A donor in a parabolic well

The confinement has ω_z = 0.1. In effective atomic units and without spin, H = ½p² + 0.005z² − 1/r. Enclose E, the lowest level with L_z = m = 1 and odd parity under z → −z, in the 3D continuum.

Bounds, including intermediate ones, are rounded outwards (lower ones down, upper ones up), and each ε up to which W ≥ 0 is proved is rounded down. Gaps and percentages come from the printed numbers.

Expanded, H = H₀ − 1/r with H₀ = ½p² + 0.005z². Its spectrum in the sector starts at E₀ = 1.5·0.1 = 0.15.

Dropping the harmonic terms leaves the Coulomb level n = 3, so E ≥ −1/18. Giving 0.325p² to the attraction puts its level n = 3 at −(1/18)/0.65. Then H₀ − 0.325p² starts at 0.15·√0.35 ≥ 0.0887. Together, E ≥ 0.0032. From above, the trial function r² e^(−λr) with nℓ = 3d has ⟨H⟩ = 0.5λ² − (1/3)λ + 0.03/λ², and λ = 0.6 gives E ≤ 0.0634.

To prove E ≥ ε, show that H − ε has no negative eigenvalue. For a share t of the kinetic energy, write H − ε = [t(p² + λ²)/2 − 1/r] + W. The bracket is diagonal in the Sturmians, which are Coulomb functions with the common exponent λ and ⟨1/r⟩ = 1. Its entries are tλn − 1, with n = radial nodes + ℓ + 1, so only the first few are negative. If W ≥ 0, then W ≥ WP(PWP)⁻¹PW for any projector P (Aronszajn), and with P on a few Sturmians that leaves a finite matrix. For one function φ, with w = ⟨s, Wφ⟩ on each Sturmian s, the determinant changes sign, so that one negative eigenvalue is lifted, if ⟨φ, Wφ⟩ + Σw²/(tλn − 1) < 0. Sturmians left out of a table have w = 0.

Take t = 0.39, λ = 0.7 and ε = 0.021. Then H₀ − 0.195p² starts at 0.15·√0.61 ≥ 0.11715. That is at least ε + tλ²/2 = 0.11655, so W ≥ 0. For the single Sturmian φ with nℓ = 3d,
  Wφ = [1.281/r − 0.266 + 0.005z²]φ.
The table has each operator's element between s and φ at λ = 1. By scaling, w is their sum with the weights −0.266/0.7 = −0.38 and 0.005/0.7³ ≈ 0.014577, plus 1.281 for s = φ.
s (nℓ) | overlap | z² | w | tλn − 1 | w²/(tλn − 1)
3d | 3 | 18 | 0.4034 | −0.181 | −0.8991
4d | −√6/2 | −9√6 | 0.1440 | 0.092 | 0.2254
5d | 0 | 18√21/7 | 0.1718 | 0.365 | 0.08086
5g | 0 | 30√14/7 | 0.2338 | 0.365 | 0.1498
6d | 0 | −9√14/14 | −0.03506 | 0.638 | 0.0019
6g | 0 | −6√35/7 | −0.07392 | 0.638 | 0.008565
The last column and ⟨φ, Wφ⟩ = 0.4034 add up to −0.029 < 0. That lifts the bracket's only negative entry, so E ≥ 0.021.

A mixture φ = Σ c·s does better, at t = 0.42, λ = 0.6 and ε = 0.034. Then H₀ − 0.21p² starts at 0.15·√0.58 ≥ 0.11423. That covers ε + tλ²/2 = 0.1096. With ⟨X⟩ for ⟨s, Xφ⟩ at λ = 0.6,
  w = ⟨s, Wφ⟩ = 0.348·n·c − 0.214⟨1⟩ + 0.005⟨z²⟩.
s (nℓ) | c | ⟨1⟩ | ⟨z²⟩ | w | tλn − 1 | w²/(tλn − 1)
3d | 20 | 102.04 | 1460.4 | 6.345 | −0.244 | −165.0
4d | −1 | −41.2554 | −1455.45 | 0.1594 | 0.008 | 3.176
5d | −2 | −13.5486 | 133.907 | 0.08894 | 0.26 | 0.030
5g | −3 | −22.36 | 559.4 | 2.362 | 0.26 | 21.46
6d | 0 | 8.165 | 626.4 | 1.385 | 0.512 | 3.747
6g | −1 | −2.0943 | 280.25 | −0.2386 | 0.512 | 0.11
7d | 0 | 0 | −356.3 | −1.782 | 0.764 | 4.156
7g | 0 | 3.909 | −177.9 | −1.726 | 0.764 | 3.899
7i | 0 | 0 | −366.8 | −1.834 | 0.764 | 4.403
8d | 0 | 0 | 34.31 | 0.1716 | 1.016 | 0.029
8g | 0 | 0 | −110.27 | −0.5514 | 1.016 | 0.30
8i | 0 | 0 | −229.7 | −1.149 | 1.016 | 1.299
9d | 0 | 0 | 12.014 | 0.06007 | 1.268 | 0.0028
9g | 0 | 0 | 56.43 | 0.2822 | 1.268 | 0.063
9i | 0 | 0 | 119.67 | 0.5984 | 1.268 | 0.28
Here Σ cw = 119.7 and the last column sums to −122.0. Their total is negative, so E ≥ 0.034.

Now P takes all Sturmians with n ≤ N. The upper bound is Rayleigh–Ritz's in the same shells, with its own λ, and both are checked in interval arithmetic.
N | functions | λ | t | lower | upper | gap/binding | seconds, given λ
3 | 1 | 0.65 | 0.42 | 0.024 | 0.064 | 0.37 | 0.009
4 | 2 | 0.55 | 0.5 | 0.028 | 0.059 | 0.28 | 0.01
5 | 4 | 0.7 | 0.347 | 0.0358 | 0.0444 | 0.079 | 0.01
7 | 9 | 0.7 | 0.338 | 0.0392 | 0.04128 | 0.019 | 0.01
9 | 16 | 0.8 | 0.27 | 0.04034 | 0.04073 | 0.0036 | 0.01
12 | 30 | 0.8 | 0.27 | 0.040541 | 0.040603 | 5.7e-4 | 0.01
16 | 56 | 0.8 | 0.27 | 0.0405768 | 0.04057968 | 2.6e-5 | 0.02
22 | 110 | 1 | 0.189 | 0.040578732 | 0.040578773 | 3.7e-7 | 0.06
The binding energy obeys 0.109421227 ≤ E₀ − E ≤ 0.109421268, and relative gaps use its lower end. The earlier lower bounds fall short of the best upper one by 88% (free atom), 34% (shared kinetic energy), 18% (one-function projection) and 6.0% (mixture). For a host like GaAs (mass 0.067, permittivity 12.5) the energy unit is 11.7 meV, so this level lies about 1.28 meV below E₀.

Perturbation theory from −1/18 adds 0.27 at first order, and −1.746 (ℓ = 2) and −729/875 (ℓ = 4) at second order. Its total, −2.36, is below the best lower bound by 2190% of the binding energy.

Keeping only the lowest angular momenta, at N = 16 and the same λ, with t searched afresh:
max ℓ | its weight in ψ at N = 22 (uncertified) | lower | upper
2 | 0.8824 | 0.025 | 0.057
4 | 0.1029 | 0.0376 | 0.0435
6 | 0.0127 | 0.03993 | 0.04113
8 | 0.0017 | 0.04045 | 0.04069
10 | 2.5e-4 | 0.040550 | 0.040601

At N = 16 and λ = 0.8, a small t leaves more Sturmians with tλn < 1, and a large t makes W ≥ 0 fail sooner:
t | 1/(tλ) | W ≥ 0 is proved up to ε = | lower
0.03 | 41.7 | 0.1381 | none found
0.07 | 17.9 | 0.1222 | none found
0.1 | 12.5 | 0.1103 | 0.040544
0.27 | 4.63 | 0.0417 | 0.0405768
0.54 | 2.31 | −0.0711 | −0.072

The best Ritz function's moments (uncertified), with the first trial's in brackets, are ⟨1/r⟩ ≈ 0.170 (0.200), ⟨x² + y²⟩ ≈ 38.3 (22.2) and ⟨z²⟩ ≈ 12.6 (16.7).

Other levels, bounded the same way:
sector | level | lower | upper | level − E ≥ | ≤
m = 0, even in z | 1 | −0.49516 | −0.49515 | −0.53574 | −0.53572
m = 0, odd in z | 1 | −0.06735 | −0.06734 | −0.10793 | −0.10791
m = 1, even in z | 1 | −0.10429 | −0.10428 | −0.14487 | −0.14485

The sector's lowest level of H + gz² is concave in g, and its slope is the mean ⟨z²⟩. So the chords between lower bounds at ±g and E ≤ 0.040578773 enclose that mean.
g | lower at g | lower at −g | mean ≥ | ≤
0.002 | 0.063916147 | 0.012855381 | 11.6 | 13.9
0.0001 | 0.041830129 | 0.039316825 | 12.51 | 12.62
0.00002 | 0.040829843 | 0.040327195 | 12.553 | 12.579